Delsarte–Yudin bounds for 108 axes on ℝP¹¹ with the frame potential (1 − r²)⁶

N = 108 undirected axes in ℝ¹² act as classical particles. Two at an angle θ have the distance r = sin θ. The energy E sums (1 − r²)⁶ over all 5778 pairs, and E₀ is its minimum.

Bounds are rounded outwards (lower ones down, upper ones up). Gaps come from the printed bounds, and shares of the gap are rounded so that they add up.

With t = cos²θ, a pair has f(t) = t⁶. The zonal polynomials of ℝP¹¹ are P₁ = (12t − 1)/11, P₂ = (224t² − 84t + 3)/143, P₃ = (384t³ − 288t² + 48t − 1)/143, P₄ = (12672t⁴ − 14784t³ + 5040t² − 504t + 7)/2431, … By the addition theorem, each structure factor S_k = 1 + (1/54) Σ_pairs P_k(t) is a sum of squares. For h = Σ c_k P_k,
E = 5832 c₀ − 54 h(1) + Σ_pairs (f − h) + 54 Σ_(k≥1) c_k S_k,
so E₀ ≥ 5832 c₀ − 54 h(1) if h ≤ f and c₁, c₂, … ≥ 0.

Where should h touch f? The uniform moments are ⟨t^j⟩ = 1/12, 1/56, 5/896, … If S₁ to S_m vanished, a particle's 107 partners would have Σ t^j = 108⟨t^j⟩ − 1 = 8, 13/14, −89/224, … up to j = m. Rule m, the Gauss or Radau quadrature for these sums, puts w partners at each root t of a polynomial. As f's derivatives are nonnegative, its Hermite interpolant there is an h ≤ f. Each has c_k ≥ 0, and proves E₀ ≥ 54 Σ w f. The last column is the rule's own 1 + Σ w P_(m+1)(t), which no real configuration can make negative. All entries are calculated from the unrounded t and w.
m | polynomial | t (w) | f(t) | lower bound | S_(m+1)
1 | 107t − 8 | 0.075 (107) | 1.747×10⁻⁷ | 0.0010 | −0.52
2 | t(112t − 13) | 0 (38.08), 0.116 (68.92) | 0, 2.445×10⁻⁶ | 0.0091 | 1.4
At m = 3, 560t² + 791t − 64 has a root outside (0, 1). Rule 2 has S₄ = 0.98, S₅ = 0.92, S₆ = 1.1, S₇ = 0.95, S₈ = 1.0, and nothing negative up to k = 14, so by duality those degrees add nothing.

For an explicit h of degree 2, round the nodes to 0, 0.1, 0.1 (doubled where h is tangent). Calculated unrounded and shown to 8 decimals, f's divided differences are
order 0: 0, 0.000001, 0.000001
order 1: 0.00001, 0.00006
order 2: 0.0005
h = 0.00001t + 0.0005t(t − 0.1)
= −0.00004t + 0.0005t²
= 0.0000056 + 0.00013521 P₁ + 0.0003192 P₂.
Here f − h = t(t − 0.1)² f⁽³⁾(ξ)/6 ≥ 0, h(1) = 0.00046 and E₀ ≥ 0.007.

The best of 279 numerical descents has, numerically, 108 inequivalent sites, with t from 0 to 0.182. Its verified energy gives 0.0091 ≤ E₀ ≤ 0.0203. Relative to the upper bound, the gap is 95% at degree 1 and 55% at 2.

Of the remaining gap of 0.0112, Σ (f − h) supplies 85.6% (all shares are uncertified, and from unrounded values). Here the trial's pairs are assigned to the relaxed optimum's nearest shell in t:
r | partners, relaxed | partners, trial | share of gap
0.940 | 68.9 | 58.17 | 63.4%
1.000 | 38.1 | 48.83 | 22.2%
The S_k supply 14.4%. Forbidding P_k at degree 2 adds the last column to the relative gap. A 0 means zero within the solvers' tolerance.
k | c_k | relaxed S_k | trial S_k | share of gap | loss
1 | 0.000235 | 0 | 0.0035 | 0.4% | 45%
2 | 0.000579 | 0 | 0.050 | 14.0% | 40%

No slack term can exceed the gap, so a ground state has every r ≥ 0.72 (by interval bounds on the last f − h; the trial's least is 0.904).